Bounds on the spread of a 8a₁ hole in H₂AlCl

H₂AlCl is planar (yz), with Al–Cl in that order along the twofold axis z. It has Al–H = 1.58 Å, Al–Cl = 2.11 Å and ∠HAlCl = 118°. Ĥ is the Coulomb Hamiltonian of 10 electrons (22 more are frozen) in 9 orbitals: 8a₁² 9a₁² 3b₂² 3b₁² 4b₂² of Hartree–Fock (RHF) in cc-pVDZ, and the 4 virtual combinations closest to the STO-3G space. Its rounded integrals define a finite-basis problem, not the continuum one. Energies are in eV, with totals counted from E(RHF) = −702.642 Eh. The Fock levels are 8a₁ −16.04 (38% on Al), 9a₁ −13.27 (50% on Cl), 3b₂ −13.16 (60% on Cl), 3b₁ −12.70 (96% on Cl), 4b₂ −11.69 (49% on H), 4b₁ 4.75 (96% on Al), 10a₁ 7.73 (60% on Al), 11a₁ 12.25 (73% on Al) and 5b₂ 14.49 (68% on Al). Percentages are uncertified weights of orbitals on sets of like atoms and, below, of vectors in excitations i → a of the RHF determinant (only the largest are listed).

ψ is the lowest of 1408 ¹A₁ states (in C₂v). An electron is suddenly removed from 8a₁. Bound the probability F(t) that the ion is left less than t above ψ, from k Lanczos steps on the normalized hole state. Their diagonal and off-diagonal elements a_k and b_k are fixed by its first 2k energy moments (ψ comes from an untimed, verified diagonalization). Bounds are rounded outwards. Widths are taken from the printed bounds; other table entries, intermediate steps and diagnostics use unrounded values.

The 8a₁ spin orbital has occupation 0.9925, and its hole spreads over 2256 ²A₁ states with mean a₁ = 16.243, against Koopmans' 16.04. The variance, b₁² = 2.928², is 28% 9a₁² → 10a₁, 13% 9a₁ 4b₂ → 5b₂ and 11% 9a₁ 3b₁ → 4b₁. By Cantelli, F(12) ≤ 2.928²/(2.928² + 4.243²) ≈ 0.323 and F(24) ≥ 7.757²/(2.928² + 7.757²) ≈ 0.875.

With a₂ = 28.205 and b₂ = 6.471, the orthonormal polynomials at t = 18 are p₁ = 1.757/2.928 = 0.6001 and p₂ = (−10.205×0.6001 − 2.928)/6.471 = −1.3989. So a line at 18 can hold at most 1/(1 + 0.6001² + 1.3989²) ≈ 0.302. It does so when the Lanczos matrix is extended to 3×3 with the diagonal element 18 − 6.471×0.6001/(−1.3989) ≈ 20.8, which gives the rounded weights 0.6739 at 14.9, 0.3015 at 18 and 0.0246 at 32.4. By the Chebyshev–Markov–Stieltjes inequalities, its weight below t, without and with that line, encloses the true one: F(18) is in [0.673, 0.976]. No gap is needed.

The chain goes on with (a, b) = (41.2, 12.6), (50.7, 18.6), …, and 32 steps take 160 ms. The table bounds F(t), and its last row the most that any cell of a fine partition of the energy axis can hold:
t | k = 1 | k = 2 | k = 4 | k = 8 | k = 16 | k = 32
12 | [0, 0.323] | [0, 0.076] | [0, 0.006] | [0, 0.001] | [0, 0.001] | [0, 0.001]
14 | [0, 0.631] | [0, 0.324] | [0, 0.047] | [0, 0.009] | [0, 0.005] | [0, 0.001]
15 | [0, 0.848] | [0, 0.741] | [0, 0.375] | [0, 0.130] | [0, 0.045] | [0, 0.001]
16 | [0, 0.994] | [0.053, 0.968] | [0.529, 0.936] | [0.785, 0.926] | [0.884, 0.922] | [0.919, 0.920]
17 | [0.062, 1] | [0.439, 0.973] | [0.833, 0.938] | [0.892, 0.928] | [0.914, 0.923] | [0.919, 0.920]
18 | [0.264, 1] | [0.673, 0.976] | [0.883, 0.941] | [0.906, 0.931] | [0.917, 0.924] | [0.919, 0.920]
20 | [0.621, 1] | [0.836, 0.981] | [0.908, 0.948] | [0.914, 0.940] | [0.919, 0.931] | [0.919, 0.925]
24 | [0.875, 1] | [0.913, 0.993] | [0.921, 0.985] | [0.923, 0.981] | [0.929, 0.969] | [0.936, 0.941]
any one line | ≤ 1 | ≤ 0.97 | ≤ 0.94 | ≤ 0.93 | ≤ 0.93 | ≤ 0.92

Diagonalization (uncertified) finds the main lines 0.92 at 15.44 (89% 8a₁ hole), 0.0087 at 21.42 (46% 9a₁ 3b₁ → 4b₁), 0.035 at 25.06 (26% 4b₂² → 11a₁) and 0.012 at 25.37 (18% 3b₂ 4b₂ → 11a₁). By k = 32, at least 8% of the 8a₁ hole is provably outside its strongest line.

For each hole, the same bounds on F at a window's two ends bound the weight in it:
hole | occupation | a₁ | b₁ | k | heaviest Ritz line | window | weight in it
8a₁ | 0.993 | 16.24 | 2.93 | 32 | 0.919 at 15.44 | 13 to 17 | [0.918, 0.920]
9a₁ | 0.993 | 13.46 | 3.53 | 32 | 0.948 at 12.68 | 11 to 15 | [0.947, 0.948]
3b₂ | 0.996 | 13.32 | 3.43 | 32 | 0.944 at 12.52 | 11 to 15 | [0.943, 0.945]
3b₁ | 0.998 | 12.82 | 3.37 | 32 | 0.957 at 12.13 | 10 to 14 | [0.956, 0.958]
4b₂ | 0.992 | 11.90 | 3.78 | 32 | 0.952 at 11.07 | 9 to 13 | [0.951, 0.952]